Branching on symmetry in a 2-RDM bound: 6 electrons in 5 orbitals of aminocarbene with its C–H3 bond stretched to 2.25 Å

Aminocarbene (CH₃N, SMILES [CH]N), with its C–H3 bond stretched from 1.11 to 2.25 Å. Bond lengths in Å: C–N 1.29. We keep 6 electrons in 5 localized RHF/cc-pVDZ orbitals, and freeze the other 10. Filled in the mean field: 1 = sp(C), 2 = π(C–N), 3 = σ(C–H3). Empty: 4 = σ*(C–H3), 5 = π*(C–N).

H = Σ h_pq E_pq + ½ Σ (pq|rs)(E_pq E_rs − δ_qr E_ps), where E_pq = a_p†a_q + b_p†b_q, and a and b annihilate up and down electrons. Our bounds are for this finite model, defined by these rounded integrals, with h_pq = h_qp, (pq|rs) = (qp|rs) = (rs|pq) and all others zero. All energies are in millihartree.
h11 = −2472, h22 = −2267, h33 = −1830, h44 = −2004, h55 = −2174, h13 = −76, h14 = −41, h25 = −143, h34 = −360
(11|11) = 648, (11|22) = 338, (11|33) = 317, (11|44) = 455, (11|55) = 522, (22|22) = 570, (22|33) = 246, (22|44) = 323, (22|55) = 452, (33|33) = 424, (33|44) = 406, (33|55) = 303, (44|44) = 484, (44|55) = 427, (55|55) = 555
(12|12) = 14, (13|13) = 26, (14|14) = 63, (15|15) = 83, (23|23) = 2, (24|24) = 5, (25|25) = 107, (34|34) = 146, (35|35) = 8, (45|45) = 20
(11|13) = −7, (11|14) = −9, (11|25) = 100, (11|34) = 142, (22|13) = −3, (22|14) = −8, (22|25) = −92, (22|34) = 84, (33|13) = 23, (33|14) = 34, (33|25) = 35, (33|34) = −51, (44|13) = 16, (44|14) = 25, (44|25) = 61, (44|34) = 46, (55|13) = 4, (55|14) = 5, (55|25) = 50, (55|34) = 130
(12|15) = 32, (12|23) = 1, (12|35) = 2, (12|45) = 3, (13|14) = 39, (13|25) = 3, (13|34) = 2, (14|25) = 5, (14|34) = −3, (15|23) = 2, (15|24) = 2, (15|35) = 6, (15|45) = 9, (23|24) = 3, (23|35) = 4, (23|45) = 6, (24|35) = 5, (24|45) = 8, (25|34) = 27, (35|45) = 12

We want a narrow window on the energy E of the lowest singlet. Does symmetry help more than further positivity conditions? The variational 2-RDM (two-electron reduced density matrix) lower bound, or bootstrap, is a semidefinite program. Its unknowns are the one- and two-body moments (expectation values), and it minimizes ⟨H⟩ under conditions that the true state meets. The moments that it finds, the minimizer, need not be those of any state. They can be taken real, and averaged over spin rotations and the changes of orbitals' signs that leave H unchanged. We start with the sum rules ⟨N⟩ = 6, ⟨E_pq N⟩ = 6⟨E_pq⟩ and ⟨S²⟩ = 0, and with ⟨O†O⟩ ≥ 0 for every O that removes two electrons (the P condition), adds two (Q) or moves one (G). Our plan from the start is to branch on a symmetry. In the first step we compare that with some cheap conditions, and then we set a target for the gap. At each later step we try further conditions, going on to larger ones, up to a limit, if none gains much. We shortlist them by their results, and from that list keep the cheapest that meets the target, or else the cheapest that gains at least three quarters as much as the best.

For orbital 1, say, α1 = a1†a1, β1 = b1†b1, α1′ = 1 − α1, n1 = E11, m1 = 2 − n1, S1 is its spin, and z1, s1 and d1 project on zero, single and double occupation. A configuration lists the number of electrons in each orbital. The upper bound comes from a trial state, here the lowest singlet eigenvector, at −8045.822. Its main configurations, with their weights rounded down, are 22200 88.3%, 22020 7.7%, 20202 1.0%, 02202 0.91%, 22110 0.78%, 12120 0.34%. Numbers are computed in floating point unless they are called proved. Proved bounds are rounded outwards. Unproved energies and gains can be off by 1 in their last digit, as we round them so that they add up. Working uses the printed numbers, an expectation value given without working uses the unrounded moments, and a 0 may be a small number rounded.

Step 1. P, Q and G give −8048.880, which leaves a gap of 3.058. We show a few of the moments, rounded, in units of 10⁻⁴. We mostly pick ones that differ a lot from the trial state's, or that a test below depends on.
moment | meaning | trial state | minimizer
m1m2 | holes in sp(C) times holes in π(C–N) | 5 | 136
m1m3 | holes in sp(C) times holes in σ(C–H3) | 75 | 293
m1n4 | holes in sp(C) times electrons in σ*(C–H3) | 235 | 556
m3n5 | holes in σ(C–H3) times electrons in π*(C–N) | 92 | 345
n4n5 | electrons in σ*(C–H3) times electrons in π*(C–N) | 95 | 489
E41² | a pair from sp(C) to σ*(C–H3) | −1042 | −1378
E42E53 | electrons from π(C–N) to σ*(C–H3) and from σ(C–H3) to π*(C–N) | −63 | −619
Against the trial state, the minimizer changes the terms of H that move no electrons by +4.42. Among the others, it saves most on moving a pair from sp(C) to σ*(C–H3) (−2.12), then two electrons from π(C–N) and σ(C–H3) to σ*(C–H3) and π*(C–N) (−1.68), then a pair from π(C–N) to π*(C–N) (−1.12).
With K = n4 + n5 electrons excited, ⟨K(K − 1)⟩/⟨K⟩ would be 1 for double excitations alone. It is 1.02 in the trial state and 1.33 in the minimizer, whose excitations come in larger bunches.

To find the numbered tests, we scan thousands of simple inequalities at the minimizer, and pick a few that it breaks, favouring short ones with a large estimated gain. For contrast, we sometimes add one that it meets.

Erdahl's T2 condition is ⟨O†O + OO†⟩ ≥ 0 for any sum O of products of a creator followed by two annihilators. The three-body terms cancel.
(1) This tests the amplitude for moving a pair from sp(C) to π(C–N) with the T2 operators u = b1†a2a3, v = b2†a1a3 and w = b3†a1a2, writing (u,v) for ⟨u†v + vu†⟩.
(u,u) = ⟨β1′α2α3 + β1α2′α3′⟩ = ⟨½ m1 − ¼ m1m2 − ¼ m1m3 + ¼ m2m3 + ⅓ S1·S2 + ⅓ S1·S3 + ⅓ S2·S3⟩ = ½(363) − ¼(136) − ¼(293) + ¼(108) + ⅓(4) + ⅓(−25) + ⅓(−46) ≈ 79
(v,v) = ⟨α1β2′α3 + α1′β2α3′⟩ = ⟨½ m2 − ¼ m1m2 + ¼ m1m3 − ¼ m2m3 + ⅓ S1·S2 + ⅓ S1·S3 + ⅓ S2·S3⟩ = ½(314) − ¼(136) + ¼(293) − ¼(108) + ⅓(4) + ⅓(−25) + ⅓(−46) ≈ 147
(w,w) = ⟨α1α2β3′ + α1′α2′β3⟩ = ⟨½ m3 + ¼ m1m2 − ¼ m1m3 − ¼ m2m3 + ⅓ S1·S2 + ⅓ S1·S3 + ⅓ S2·S3⟩ = ½(1753) + ¼(136) − ¼(293) − ¼(108) + ⅓(4) + ⅓(−25) + ⅓(−46) ≈ 788
(u,v) = ⟨−a2†b2†b1a1⟩ = ⟨−½ E21²⟩ = −½(226) = −113
(u,w) = ⟨a3†b3†b1a1⟩ = ⟨½ E31²⟩ = ½(412) = 206
(v,w) = ⟨−a3†b3†b2a2⟩ = ⟨−½ E32²⟩ = −½(2) = −1
For O = 6u + 4v − w, (O,O) = 36(79) + 16(147) + 788 + 48(−113) − 12(206) − 8(−1) = −1904, which is impossible. The trial state gives 602. Mixing in 1904/2506 ≈ 76% of the trial state would repair it, so alone it can close at most that much of the gap.

Braces limit O to some orbitals. Three sets in braces give the orbitals for each of O's three factors. Doublet or quartet limits O to that spin. We can ask that a few orbitals have a positive reduced density matrix, with only the electron numbers and spins that the other orbitals can complete. Its higher moments are new unknowns, shared with any other condition on those orbitals.
A condition's cost is its number of Lagrange multipliers: one for an equation or inequality, and r(r + 1)/2 for each spin block with r rows, which makes 1000 for P, Q and G. Its least eigenvalue is that of its matrix at the current minimizer, in the moments' units, with a row for each distinct product of operators. Its gain is the rise in the bound when we add it and solve again. A density matrix has a row for each allowed state. Higher moments are chosen to make the least eigenvalue as large as possible, even where kept conditions share them.
To search for good orbitals for a type of condition, we estimate the gains of many choices, solve with up to three of the most promising, and list the best. Other candidates may just take the orbitals of a numbered test. In all we solve with 14 conditions, and list 6.
condition | cost | least eigenvalue | gain
(1) alone | 1 | – | 0.238
quartet T2 on {1,4} | 3 | −2.7 | 0.001
density matrix of {1,4} | 15 | −0.67 | 0.001
T2 on {1,4}†{3}{1,4} | 46 | −32 | 0.251
doublet T2 on {1}†{2,5}{1,3,4} | 78 | −17 | 0.066
density matrix of {1,2,3} | 91 | −6.1 | 0.479

Now consider symmetry. Every term of H changes the number of electrons in {2,5} by an even amount, so an eigenstate can be taken to have a definite parity there, which is that of the number of singly occupied orbitals.
{2,5} is even in the trial state, which requires −s2 + s5 = 0. The minimizer has ⟨−s2 + s5⟩ = −65 + 52 = −13, which shows that it mixes in the other parity.

We can add the density matrix of such a set with both parities, or branch: solve once with only its even states and once with only its odd ones, and take the lower of the two bounds.
orbitals | both parities | even | odd | gain
{2,5} | −8048.880 | −8048.408 | −7900.170 | 0.472
As planned, we branch on {2,5}, which gains less than the best of the conditions above, even though we put a low cap on their cost. Adding all of T1 instead, as defined below, would gain 1.654 at a cost of 875. The odd branch is already above the trial state, so only the even one needs more work, and its gap is 2.586. We set a target of 0.2. From now on, a density matrix keeps only the states that can occur in that branch.

Step 2. The unit is now 10⁻⁵.
moment | meaning | trial state | minimizer
z2 | π(C–N) empty | 1102 | 1296
m1n4 | holes in sp(C) times electrons in σ*(C–H3) | 2347 | 5456
n4n5 | electrons in σ*(C–H3) times electrons in π*(C–N) | 955 | 4612
S2·S3 | spin correlation of π(C–N) and σ(C–H3) | −120 | −276
E41² | a pair from sp(C) to σ*(C–H3) | −10418 | −13355
⟨K(K − 1)⟩/⟨K⟩ is 1.32, against 1.02 in the trial state.

T1 is like T2, but for products of three annihilators. The negative eigenvalues of the whole T1 matrix, over spin orbitals, add up to −6072 in those units, with most weight on products of the orbitals 145 (11%), 144 (11%), 344 (11%) and 155 (11%). Those of T2 add up to −48257, led by 1†23 (6%), 3†15 (5%), 2†14 (5%) and 4†34 (4%).

(2) The spin of π(C–N) can't pair fully with σ(C–H3) and π*(C–N) at once. They have spin j ≤ 1, and its product with a spin ½ is at least −(j + 1)/2. So S2·(S3 + S5) ≥ −s2.
⟨s2 + S2·S3 + S2·S5⟩ = 434 + (−276) + (−230) = −72, which is impossible. The trial state gives 25.1. So alone it can close at most 72/97.1 ≈ 74% of the gap.

(3) W = S2·S3 − 3 S2·S4 vanishes unless π(C–N) has an unpaired electron. If only orbital 3 has one too, W ≥ −¾, and if only 4 has, W ≥ −¾. If both have, W is −½ in the quartet and ½ ± ½√13 in the doublets. So, rounding down, W ≥ −(11/8) s2.
⟨(11/8) s2 + S2·S3 − 3 S2·S4⟩ = (11/8)(434) + (−276) − 3(184) ≈ −231, which is impossible. The trial state gives 138.

We solve with 16 conditions, and list 9.
condition | cost | least eigenvalue | gain
(2) alone | 1 | – | 0.030
T1 on {1,2} | 3 | 97104 | 0.000
density matrix of {2,4} | 15 | −38 | 0.029
T1 on {3}{1,4}{1,3,4} | 22 | −474 | 0.122
(2) for every choice of orbitals | 30 | – | 0.030
quartet T2 on {1,3,4} | 45 | −550 | 0.702
(3) for every choice of orbitals | 60 | – | 0.022
density matrix of {1,2,3} | 77 | −65 | 0.374
density matrix of {2,3,4} | 77 | −29 | 0.142
We keep quartet T2 on {1,3,4}, and the gap falls to 1.884.

Step 3. The unit is now 10⁻⁴.
moment | meaning | trial state | minimizer
m1m2 | holes in sp(C) times holes in π(C–N) | 5 | 120
m1n4 | holes in sp(C) times electrons in σ*(C–H3) | 235 | 436
n4n5 | electrons in σ*(C–H3) times electrons in π*(C–N) | 95 | 358
E31² | a pair from sp(C) to σ(C–H3) | 310 | 384
E41² | a pair from sp(C) to σ*(C–H3) | −1042 | −1278
⟨K(K − 1)⟩/⟨K⟩ is 1.24, against 1.02 in the trial state.

The negative eigenvalues of T1 add up to −427, led by 155 (18%), 144 (11%), 344 (10%) and 115 (8%). Those of T2 add up to −3539, led by 3†15 (8%), 1†23 (6%), 2†15 (5%) and 2†14 (5%).

(4) This tests the amplitude for moving a pair from sp(C) to π(C–N) with the T2 operators u = b1†a2a3, v = b2†a1a3, w = b5†a2a5 and x = b3†a1a2.
(u,u) = ⟨β1′α2α3 + β1α2′α3′⟩ = ⟨½ m1 − ¼ m1m2 − ¼ m1m3 + ¼ m2m3 + ⅓ S1·S2 + ⅓ S1·S3 + ⅓ S2·S3⟩ = 81
(v,v) = ⟨α1β2′α3 + α1′β2α3′⟩ = ⟨½ m2 − ¼ m1m2 + ¼ m1m3 − ¼ m2m3 + ⅓ S1·S2 + ⅓ S1·S3 + ⅓ S2·S3⟩ = 144
(w,w) = ⟨α2α5β5′ + α2′α5′β5⟩ = ⟨½ n5 − d5 + ⅔ S2·S5⟩ = 10
(x,x) = ⟨α1α2β3′ + α1′α2′β3⟩ = ⟨½ m3 + ¼ m1m2 − ¼ m1m3 − ¼ m2m3 + ⅓ S1·S2 + ⅓ S1·S3 + ⅓ S2·S3⟩ = 810
(u,v) = ⟨−a2†b2†b1a1⟩ = ⟨−½ E21²⟩ = −111
(u,w) = ⟨−a3†b5†b1a5⟩ = ⟨−⅙ E31n5 − ⅓ E51E35⟩ = 8
(u,x) = ⟨a3†b3†b1a1⟩ = ⟨½ E31²⟩ = 192
(v,w) = 0
(v,x) = ⟨−a3†b3†b2a2⟩ = ⟨−½ E32²⟩ = 9
(w,x) = ⟨a5†b3†b5a1⟩ = ⟨⅙ E31n5 + ⅓ E51E35⟩ = −8
For O = 4u + 3v − 2w − x, (O,O) = 16(81) + 9(144) + 4(10) + 810 + 24(−111) − 16(8) − 8(192) − 12(0) − 6(9) + 4(−8) = −972, which is impossible. The trial state gives 278. So alone it can close at most 972/1250 ≈ 78% of the gap.

(5) An orbital that is empty or doubly occupied acts as a spin ½ (Anderson's pseudospin), which adding a pair flips. W = ¼[(n1 − 1)(n2 − 1) + (E12² + E21²)] is a product of the pseudospins of sp(C) and π(C–N). It is ¼ or −¾ if neither is singly occupied, and otherwise 0. So W ≤ ¼(1 − s2).
⟨¼(1 − s2) − W⟩ = ⟨¼ m1 + ½ z2 − ¼ m1m2 − ½ E21²⟩ = ¼(337) + ½(124) − ¼(120) − ½(223) = 4.75, so it holds. The trial state gives 24.4.

T2′ extends T2 by letting each of its two squares add its own single annihilators, on any of the same orbitals, to O.
We solve with 22 conditions, and list 10.
condition | cost | least eigenvalue | gain
(5) alone | 1 | – | 0.000
(4) alone | 1 | – | 0.177
T1 on {1,2} | 3 | 9720 | 0.000
(4) with any coefficients | 10 | −36 | 0.214
T1 on {2}{5}{1,3,4} | 27 | −3.3 | 0.010
quartet T2 on {1,2,3} | 45 | −35 | 0.232
density matrix of {1,2,3} | 77 | −5.9 | 0.317
density matrix of {1,2,3,4} | 151 | −8.0 | 1.054
T1 on {1,2,4,5} | 220 | −26 | 0.223
T2′ on {1,3}†{5}{1,3,4} | 231 | −33 | 0.140
We keep the density matrix of {1,2,3,4}, and the gap falls to 0.830.

Step 4.
moment | meaning | trial state | minimizer
m2 | holes in π(C–N) | 251 | 275
n5 | electrons in π*(C–N) | 457 | 479
z2 | π(C–N) empty | 110 | 120
E42E45 | electrons from π(C–N) to σ*(C–H3) and from π*(C–N) to σ*(C–H3) | −10 | −66
E52E43 | electrons from π(C–N) to π*(C–N) and from σ(C–H3) to σ*(C–H3) | −732 | −885
Against the trial state, the minimizer changes the terms of H that move no electrons by +1.76. Among the others, it saves most on moving two electrons from π(C–N) and σ(C–H3) to σ*(C–H3) and π*(C–N) (−0.73), then an electron from π(C–N) to π*(C–N) (−0.63), then a pair from π(C–N) to π*(C–N) (−0.54).

The negative eigenvalues of T1 add up to −120, led by 344 (23%), 255 (14%), 345 (9%) and 155 (8%). Those of T2 add up to −923, led by 2†24 (7%), 5†45 (7%), 5†34 (6%) and 4†45 (5%).

(6) This tests the amplitude for moving two electrons from π(C–N) and σ*(C–H3) to σ(C–H3) and π*(C–N) with the T2 operators u = b2†a2a4, v = b2†a2a3, w = b4†a2a5 and x = b2†a3a5.
(u,u) = ⟨α2β2′α4 + α2′β2α4′⟩ = ⟨½ m2 − z2 + ⅔ S2·S4⟩ = 21
(v,v) = ⟨α2β2′α3 + α2′β2α3′⟩ = ⟨½ m2 − z2 + ⅔ S2·S3⟩ = 12
(w,w) = ⟨α2β4′α5 + α2′β4α5′⟩ = ⟨½ n5 + ¼ m2n4 − ¼ m2n5 − ¼ n4n5 + ⅓ S2·S4 + ⅓ S2·S5 + ⅓ S4·S5⟩ = 94
(x,x) = ⟨β2′α3α5 + β2α3′α5′⟩ = ⟨½ m3 − ¼ m2m3 + ¼ m2n5 − ¼ m3n5 + ⅓ S2·S3 + ⅓ S2·S5 + ⅓ S3·S5⟩ = 953
(u,v) = ⟨−a4†a3α2′ + a4†a3β2′⟩ = ⟨⅙ E43m2 − ⅓ E42E23⟩ = −3
(u,w) = ⟨−a4†b4†b2a5⟩ = ⟨−½ E42E45⟩ = 33
(u,x) = ⟨a3†a5†a4a2⟩ = ⟨⅙ E32E54 − ⅙ E52E34⟩ = −127
(v,w) = ⟨−a5†b2†b4a3⟩ = ⟨−⅙ E23E54 − ⅓ E53E24⟩ = 1
(v,x) = ⟨−a5†a2β2′ + a5†a2α3′⟩ = ⟨−½ E52m2 + ⅙ E52m3 + ⅙ E53E32⟩ = −23
(w,x) = ⟨−a3†b4†b2a2⟩ = ⟨−½ E32E42⟩ = −2
For O = 8u + 3v − 2w + x, (O,O) = 64(21) + 9(12) + 4(94) + 953 + 48(−3) − 32(33) + 16(−127) − 12(1) + 6(−23) − 4(−2) = −593, which is impossible. The trial state gives 521.

We solve with 12 conditions, and list 5.
condition | cost | least eigenvalue | gain
T1 on {1,2,5} | 37 | −1.8 | 0.016
T2 on {1,2} | 39 | 17 | 0.000
quartet T2 on {2,4,5} | 45 | −8.9 | 0.013
(6) for every choice of orbitals | 120 | – | 0.018
density matrix of {2,3,4,5} | 154 | −3.4 | 0.665
We keep the density matrix of {2,3,4,5}, and the gap falls to 0.165.

That meets the target. Without branching, the same additions and the density matrix of {2,5} with both parities would leave 0.166. For comparison, the even branch would leave 1.314 with all of T1 at a cost of 875, or 0.030 with all of T2′ at a cost of 10455.

For the conditions that we kept, the Lagrange multipliers write H as a constant plus terms with nonnegative expectation values (a sum-of-squares certificate, too long to print). Rounding them and the trial state, checking in exact arithmetic and rounding the result outwards proves that the odd branch is at least −7900.170, and that −8045.987 ≤ E ≤ −8045.822.
Evaluating the certificate in the trial state shows where the remaining gap is, rounded so as to add up: 0.025 in P, 0.047 in Q, 0.067 in G, 0.011 in the density matrix of {1,2,3,4} and 0.015 in the density matrix of {2,3,4,5}. The other conditions have under 0.001 each.